Which occupied and virtual blocks of T1 and T2 matter: 6 electrons in 6 orbitals of the molecule O=C=CS with its O–C2 bond stretched to 1.60 Å

The molecule C₂H₂OS (SMILES O=C=CS, with its heavy atoms numbered from the left), with its O–C2 bond stretched from 1.16 to 1.60 Å. Bond lengths in Å: C2–C3 1.30. We keep 6 electrons in 6 localized RHF/6-31G orbitals, and freeze the other 32. Filled in the mean field: 1 = σ(O–C2), 2 = σ(C2–C3), 3 = p(O). Empty: 4 = p(C2), 5 = σ*(O–C2), 6 = σ*(C2–C3).

H = Σ h_pq E_pq + ½ Σ (pq|rs)(E_pq E_rs − δ_qr E_ps), where E_pq = a_p†a_q + b_p†b_q, and a and b annihilate up and down electrons. Our bounds are for this finite model, defined by these rounded integrals, with h_pq = h_qp, (pq|rs) = (qp|rs) = (rs|pq) and all others zero. Repulsion integrals under 10 were replaced by their mean field. All energies are in millihartree.
h11 = −3160, h22 = −3127, h33 = −2604, h44 = −2488, h55 = −2562, h66 = −1683, h12 = −54, h13 = 2, h15 = −20, h16 = 66, h23 = 1, h25 = 34, h26 = −254, h34 = −2, h45 = 5, h46 = −17, h56 = 45
(11|11) = 650, (11|22) = 389, (11|33) = 495, (11|44) = 503, (11|55) = 610, (11|66) = 400, (22|22) = 765, (22|33) = 262, (22|44) = 505, (22|55) = 340, (22|66) = 692, (33|33) = 657, (33|44) = 382, (33|55) = 596, (33|66) = 264, (44|44) = 556, (44|55) = 456, (44|66) = 492, (55|55) = 692, (55|66) = 348, (66|66) = 682
(13|13) = 32, (14|14) = 48, (15|15) = 174, (16|16) = 20, (24|24) = 41, (25|25) = 15, (26|26) = 141, (34|34) = 86, (35|35) = 29, (45|45) = 31, (46|46) = 34, (56|56) = 12
(11|15) = −27, (11|16) = −52, (11|25) = −23, (11|26) = 81, (11|56) = 40, (22|12) = −13, (22|15) = −103, (22|16) = 30, (22|25) = 60, (22|26) = 15, (22|34) = 84, (33|12) = −11, (33|15) = 134, (33|16) = −27, (33|25) = −32, (33|26) = 38, (33|34) = −133, (33|56) = 18, (44|12) = 16, (44|15) = −89, (44|26) = 95, (44|34) = 58, (44|56) = 20, (55|12) = −10, (55|15) = 95, (55|16) = −40, (55|25) = −33, (55|26) = 65, (55|34) = −76, (55|56) = 34, (66|12) = −12, (66|15) = −105, (66|16) = 22, (66|25) = 49, (66|34) = 78
(12|15) = −18, (12|26) = 19, (12|34) = 12, (13|14) = 20, (13|24) = 14, (13|35) = 15, (13|45) = −26, (14|24) = 29, (14|35) = −16, (14|45) = −32, (14|46) = 22, (15|25) = −18, (15|26) = −33, (15|34) = −99, (15|56) = −11, (16|26) = −18, (16|56) = −13, (23|24) = 12, (23|46) = 11, (24|45) = −20, (24|46) = 34, (25|26) = −10, (25|34) = 13, (26|34) = 21, (26|56) = 25, (45|46) = −13

We want the energy E of the lowest singlet to within 5, using only some blocks of the three-index conditions. A block takes each factor from one class of the mean field's orbitals: occupied (o), {1,2,3}; virtual (v), {4,5,6}. The variational 2-RDM (two-electron reduced density matrix) lower bound, or bootstrap, is a semidefinite program. Its unknowns are the one- and two-body moments (expectation values), and it minimizes ⟨H⟩ under conditions that the true state meets. The moments that it finds, the minimizer, need not be those of any state. They can be taken real, and averaged over spin rotations. We start with the sum rules ⟨N⟩ = 6, ⟨E_pq N⟩ = 6⟨E_pq⟩ and ⟨S²⟩ = 0, and with ⟨O†O⟩ ≥ 0 for every O that removes two electrons (the P condition), adds two (Q) or moves one (G). At each step we try further conditions, shortlist them, and from that list keep the cheapest that meets the target, or else the cheapest that gains at least three quarters as much as the best. A new block can be a matrix of its own, or share one with other blocks, which adds the entries between them. If it joins the last matrix that we kept, we count only the rise in cost.

For orbital 1, say, α1 = a1†a1, β1 = b1†b1, α1′ = 1 − α1, n1 = E11, m1 = 2 − n1, S1 is its spin, and z1 and d1 project on zero and double occupation. A configuration lists the number of electrons in each orbital. The upper bound comes from a truncated configuration-interaction (CI) trial state, here multireference CISD (up to two electrons moved from 222000 or 221100), at −11274.33. Its main configurations, with their weights rounded down, are 222000 86.3%, 221100 5.1%, 121110 4.1%, 220200 1.5%, 022020 0.99%, 122010 0.68%. We build several such states with the help of full CI, which is affordable here, and pick one with a small error. Full CI also guides the search, by showing how much is left to gain. Numbers are computed in floating point unless they are called proved. Proved bounds are rounded outwards. Unproved energies and gains can be off by 1 in their last digit, as we round them so that they add up. Working uses the printed numbers, an expectation value given without working uses the unrounded moments, and a 0 may be a small number rounded.

Step 1. P, Q and G give −11287.42, which leaves a gap of 13.09. We show a few of the moments, rounded, in units of 10⁻⁴. We mostly pick ones that differ a lot from the trial state's, or that a test below depends on.
moment | meaning | trial state | minimizer
d4 | p(C2) doubly occupied | 191 | 273
m3 | holes in p(O) | 1334 | 1601
n4 | electrons in p(C2) | 1335 | 1592
m1n5 | holes in σ(O–C2) times electrons in σ*(O–C2) | 923 | 1214
m3n5 | holes in p(O) times electrons in σ*(O–C2) | 539 | 774
S3·S4 | spin correlation of p(O) and p(C2) | −658 | −747
E51E43 | electrons from σ(O–C2) to σ*(O–C2) and from p(O) to p(C2) | 3268 | 3753
Against the trial state, the minimizer changes the terms of H that move no electrons by +26.5. Among the others, it saves most on moving two electrons from σ(O–C2) and p(O) to p(C2) and σ*(O–C2) (−9.6), then a pair from σ(O–C2) to σ*(O–C2) (−6.8), then a pair from σ(C2–C3) to σ*(C2–C3) (−5.3).
With K = n4 + n5 + n6 electrons excited, ⟨K(K − 1)⟩/⟨K⟩ would be 1 for double excitations alone. It is 0.77 in the trial state and 1.06 in the minimizer, whose excitations come in larger bunches.

To find the numbered tests, we scan thousands of simple three-index inequalities at the minimizer, and pick a few that it breaks, favouring short ones with a large estimated gain.

Erdahl's T2 condition is ⟨O†O + OO†⟩ ≥ 0 for any sum O of products of a creator followed by two annihilators. The three-body terms cancel.
(1) This tests the amplitude for moving an electron from p(O) to p(C2) with the T2 operators u = b4†a3a4, v = b1†a1a3 and w = b3†a3a4, writing (u,v) for ⟨u†v + vu†⟩.
(u,u) = ⟨α3α4β4′ + α3′α4′β4⟩ = ⟨½ n4 − d4 + ⅔ S3·S4⟩ = ½(1592) − 273 + ⅔(−747) = 25
(v,v) = ⟨α1β1′α3 + α1′β1α3′⟩ = ⟨½ m1 − z1 + ⅔ S1·S3⟩ = ½(899) − 164 + ⅔(−186) = 161.5
(w,w) = ⟨α3β3′α4 + α3′β3α4′⟩ = ⟨½ m3 − z3 + ⅔ S3·S4⟩ = ½(1601) − 258 + ⅔(−747) = 44.5
(u,v) = ⟨a1†b4†b1a4⟩ = ⟨−⅔ S1·S4⟩ = −⅔(134) ≈ −89
(u,w) = ⟨b4†b3α3′ − b4†b3α4⟩ = ⟨−½ E43n4 + ½ E43m3⟩ = −½(−631) + ½(−659) = −14
(v,w) = ⟨a4†b1†b3a1⟩ = ⟨−⅙ E43m1 + ⅓ E41E13⟩ = −⅙(185) + ⅓(−27) ≈ −40
For O = 2u + v + w, (O,O) = 4(25) + 161.5 + 44.5 + 4(−89) + 4(−14) + 2(−40) = −186, which is impossible. The trial state gives 19.7.

T1 is like T2, but for products of three annihilators.
(2) This tests the amplitude for moving an electron from σ(O–C2) to σ(C2–C3) with the T1 operators u = a1a3a5 and v = a2a3a5.
(u,u) = ⟨α1α3α5 + α1′α3′α5′⟩ = ⟨½ n5 + ¼ m1m3 − ¼ m1n5 − ¼ m3n5 + ⅓ S1·S3 + ⅓ S1·S5 + ⅓ S3·S5⟩ = ½(938) + ¼(650) − ¼(1214) − ¼(774) + ⅓(−186) + ⅓(−372) + ⅓(123) = −10.5, which is already impossible
(v,v) = ⟨α2α3α5 + α2′α3′α5′⟩ = ⟨½ n5 + ¼ m2m3 − ¼ m2n5 − ¼ m3n5 + ⅓ S2·S3 + ⅓ S2·S5 + ⅓ S3·S5⟩ = ½(938) + ¼(126) − ¼(119) − ¼(774) + ⅓(−4) + ⅓(−14) + ⅓(123) ≈ 312
(u,v) = ⟨−a2†a1α3′ + a2†a1α5⟩ = ⟨−⅙ E21m3 + ⅙ E21n5 − ⅙ E23E31 − ⅙ E51E25⟩ = −⅙(109) + ⅙(179) − ⅙(6) − ⅙(−255) ≈ 53
For O = 6u − v, (O,O) = 36(−10.5) + 312 − 12(53) = −702, which is impossible. The trial state gives 87.

A condition's cost is its number of Lagrange multipliers: one for an equation or inequality, and r(r + 1)/2 for each spin block with r rows, which makes 2034 for P, Q and G. Its least eigenvalue is that of its matrix at the current minimizer, in the moments' units, with a row for each distinct product of operators. Its gain is the rise in the bound when we add it and solve again.
condition | cost | least eigenvalue | gain
T1 on ooo | 37 | 8529 | 0.00
T1 on oov | 423 | −31 | 1.78
T1 on ovv | 423 | −27 | 1.74
T1 on vvv | 37 | 8582 | 0.00
T2 on o†oo | 423 | −9.1 | 0.07
T2 on o†ov | 1863 | −24 | 1.76
T2 on o†vv | 423 | 8557 | 0.00
T2 on v†oo | 423 | 8538 | 0.00
T2 on v†ov | 1863 | −37 | 0.94
T2 on v†vv | 423 | −4.0 | 0.01
We keep T1 on oov, and the gap falls to 11.31.

Step 2.
moment | meaning | trial state | minimizer
m3 | holes in p(O) | 1334 | 1627
n4 | electrons in p(C2) | 1335 | 1585
m1n5 | holes in σ(O–C2) times electrons in σ*(O–C2) | 923 | 1204
S3·S4 | spin correlation of p(O) and p(C2) | −658 | −747
E51E43 | electrons from σ(O–C2) to σ*(O–C2) and from p(O) to p(C2) | 3268 | 3709
⟨K(K − 1)⟩/⟨K⟩ is 1.05, against 0.77 in the trial state.

(3) This tests the amplitude for moving an electron from p(O) to p(C2) with the T2 operators u = b4†a3a4, v = b3†a3a4 and w = b5†a3a5.
(u,u) = ⟨α3α4β4′ + α3′α4′β4⟩ = ⟨½ n4 − d4 + ⅔ S3·S4⟩ = ½(1585) − 256 + ⅔(−747) = 38.5
(v,v) = ⟨α3β3′α4 + α3′β3α4′⟩ = ⟨½ m3 − z3 + ⅔ S3·S4⟩ = ½(1627) − 262 + ⅔(−747) = 53.5
(w,w) = ⟨α3α5β5′ + α3′α5′β5⟩ = ⟨½ n5 − d5 + ⅔ S3·S5⟩ = ½(970) − 180 + ⅔(113) ≈ 380
(u,v) = ⟨b4†b3α3′ − b4†b3α4⟩ = ⟨−½ E43n4 + ½ E43m3⟩ = −½(−638) + ½(−661) = −11.5
(u,w) = ⟨−a4†b5†b4a5⟩ = ⟨⅔ S4·S5⟩ = ⅔(−184) ≈ −123
(v,w) = ⟨−a4†b5†b3a5⟩ = ⟨−⅙ E43n5 − ⅓ E53E45⟩ = −⅙(185) − ⅓(17) = −36.5
For O = 3u + v + w, (O,O) = 9(38.5) + 53.5 + 380 + 6(−11.5) + 6(−123) + 2(−36.5) = −100, which is impossible. The trial state gives 38.

(4) This tests the amplitude for moving an electron from σ(C2–C3) to σ*(O–C2) with the T1 operators u = a1a4a5, v = a1a3a5 and w = a1a2a4.
(u,u) = ⟨α1α4α5 + α1′α4′α5′⟩ = ⟨½ m1 − ¼ m1n4 − ¼ m1n5 + ¼ n4n5 + ⅓ S1·S4 + ⅓ S1·S5 + ⅓ S4·S5⟩ = 3
(v,v) = ⟨α1α3α5 + α1′α3′α5′⟩ = ⟨½ n5 + ¼ m1m3 − ¼ m1n5 − ¼ m3n5 + ⅓ S1·S3 + ⅓ S1·S5 + ⅓ S3·S5⟩ = 11
(w,w) = ⟨α1α2α4 + α1′α2′α4′⟩ = ⟨½ n4 + ¼ m1m2 − ¼ m1n4 − ¼ m2n4 + ⅓ S1·S2 + ⅓ S1·S4 + ⅓ S2·S4⟩ = 651
(u,v) = ⟨−a4†a3α1′ + a4†a3α5⟩ = ⟨−⅙ E43m1 + ⅙ E43n5 − ⅙ E41E13 − ⅙ E53E45⟩ = 8
(u,w) = ⟨a5†a2α1′ − a5†a2α4⟩ = ⟨⅙ E52m1 − ⅙ E52n4 + ⅙ E51E12 + ⅙ E42E54⟩ = 67
(v,w) = ⟨a3†a5†a4a2⟩ = ⟨⅙ E32E54 − ⅙ E52E34⟩ = −35
For O = 9u − 5v − w, (O,O) = 81(3) + 25(11) + 651 − 90(8) − 18(67) + 10(−35) = −1107, which is impossible. The trial state gives 274.

From here on we list a block on its own only if its least eigenvalue is negative, and among the six lowest for single blocks. We try only a few shared matrices: up to five that add a block to the last matrix that we kept and, from step 3, up to two that pair new blocks of the other type, T1 or T2. Where there are more to choose from, we compare their least eigenvalues, and favour low ones. We solve with 12 conditions, and list 7.
condition | cost | least eigenvalue | gain
T1 on ovv | 423 | −11 | 0.28
T2 on o†oo | 423 | −1.3 | 0.01
T2 on o†ov | 1863 | −14 | 0.48
T2 on v†ov | 1863 | −8.2 | 0.26
T1 on oov and ooo in one matrix | 262 | −52 | 1.18
T1 on oov and ovv in one matrix | 1233 | −40 | 2.48
T1 on oov and vvv in one matrix | 262 | −22 | 0.94
The last addition has cut the gain of T1 on ovv from 1.74 to 0.28. We keep T1 on oov and ovv in one matrix, and the gap falls to 8.83.

Step 3.
moment | meaning | trial state | minimizer
m3 | holes in p(O) | 1334 | 1579
n4 | electrons in p(C2) | 1335 | 1564
n5 | electrons in σ*(O–C2) | 770 | 940
E51 | an electron from σ(O–C2) to σ*(O–C2) | 1603 | 1695
E51E43 | electrons from σ(O–C2) to σ*(O–C2) and from p(O) to p(C2) | 3268 | 3678
⟨K(K − 1)⟩/⟨K⟩ is 0.98, against 0.77 in the trial state.

We solve with 12 conditions, and list 6.
condition | cost | least eigenvalue | gain
T2 on o†ov | 1863 | −6.3 | 0.13
T2 on v†ov | 1863 | −2.0 | 0.02
T1 on oov, ovv and ooo in one matrix | 487 | −64 | 2.26
T1 on oov, ovv and vvv in one matrix | 487 | −60 | 2.31
T2 on o†ov and v†ov in one matrix | 7371 | −39 | 0.97
T2 on v†oo and v†ov in one matrix | 3987 | −30 | 0.97
We keep T1 on oov, ovv and vvv in one matrix, and the gap falls to 6.52.

Step 4.
moment | meaning | trial state | minimizer
m3 | holes in p(O) | 1334 | 1520
n4 | electrons in p(C2) | 1335 | 1511
n5 | electrons in σ*(O–C2) | 770 | 916
E51² | a pair from σ(O–C2) to σ*(O–C2) | −1944 | −2194
E51E43 | electrons from σ(O–C2) to σ*(O–C2) and from p(O) to p(C2) | 3268 | 3739
Against the trial state, the minimizer changes the terms of H that move no electrons by +18.8. Among the others, it saves most on moving two electrons from σ(O–C2) and p(O) to p(C2) and σ*(O–C2) (−8.8), then a pair from σ(O–C2) to σ*(O–C2) (−4.4), then an electron from σ(O–C2) to σ*(O–C2) (−3.5).
⟨K(K − 1)⟩/⟨K⟩ is 0.89, against 0.77 in the trial state.

We solve with 10 conditions, and list 5.
condition | cost | least eigenvalue | gain
T2 on o†ov | 1863 | −5.5 | 0.09
T2 on v†ov | 1863 | −1.0 | 0.00
T1 on oov, ovv, vvv and ooo in one matrix | 552 | −12 | 0.45
T2 on o†oo and o†ov in one matrix | 3987 | −8.4 | 0.13
T2 on o†ov and o†vv in one matrix | 3987 | −7.5 | 0.18
We keep T1 on oov, ovv, vvv and ooo in one matrix, and the gap falls to 6.07.

In one more step we solve with 8 conditions, but the one that we would keep narrows the gap by under 1%. We stop without it.

T2′ extends T2 by letting each of its two squares add its own single annihilators, on any of the same orbitals, to O.
These four additions cost 2695, and fall short of the target. For comparison, P, Q and G would leave 6.07 with all of T1 at a cost of 2695, or 3.62 with all of T2′ at a cost of 30201.

For the conditions that we kept, the Lagrange multipliers write H as a constant plus terms with nonnegative expectation values (a sum-of-squares certificate, too long to print). Rounding them and the trial state, checking in exact arithmetic and rounding the result outwards proves −11280.40 ≤ E ≤ −11274.32.
Evaluating the certificate in the trial state shows where the remaining gap is, rounded so as to add up: 0.60 in P, 0.26 in Q, 4.30 in G and 0.91 in T1 on oov, ovv, vvv and ooo in one matrix. Full CI gives −11277.04, so 2.71 of the gap is the trial state's own error.